Diamagnetism and the Landau bound combined

A particle in the plane has H = Π² + V, where Π = p − A and ħ = 2m = 1. The field curl A is B = 6, and V = 4r. Enclose its lowest energy E₀ over all angular momenta.

Bounds are rounded outwards (lower ones down, upper ones up). Gaps and percentages come from the rounded numbers as printed.

As [Π₁, Π₂] = iB, Π² − B is a square. By the diamagnetic inequality also Π² ≥ div W − W² for any radial field W, with div W = W′ + W/r. Mixing them in shares θ and 1 − θ gives H ≥ U = V + θB + (1 − θ)(div W − W²).

θ = 1 has U = 4r + 6, and so E₀ ≥ 6.

θ = 0 with W = 1 has
  U = 4r + (1/r − 1) = 4r − 1 + 1/r
  r(U − 3) = 4r² − 4r + 1 = 4(r − 1/2)² ≥ 0
so E₀ ≥ 3.

θ = 9/10 with W = 2 has
  U = 4r + (9/10)·6 + (1/10)(2/r − 4) = 4r + 5 + 1/(5r)
  r(U − 27/4) = 4r² − 7r/4 + 1/5 = 4(r − 7/32)² + 11/1280 ≥ 0
so E₀ ≥ 27/4 = 6.75.

Upper bound. Take A azimuthal, of size 3r. Radial states see the potential 9r² + 4r. The state ψ = e^(−a²r²/2) has ⟨rⁿ⁺²⟩/⟨rⁿ⟩ = (n + 2)/(2a²) and ⟨r⟩ = √π/(2a), and kinetic energy a². So ⟨H⟩ = a² + 9/a² + 2√π/a, which has a minimum near a = 1.87, and a = 9/5 gives E₀ ≤ 81/25 + 25/9 + 10√π/9 < 7.988.

So 6.750 ≤ E₀ ≤ 7.988, a gap of 20% of ⟨Π²⟩ (6.08). Numerically (uncertified) E₀ ≈ 7.9637. On the same scale the lower bounds 6.000, 3.000 and 6.750 miss it by 32%, 82% and 20%, and the upper by 0.40%.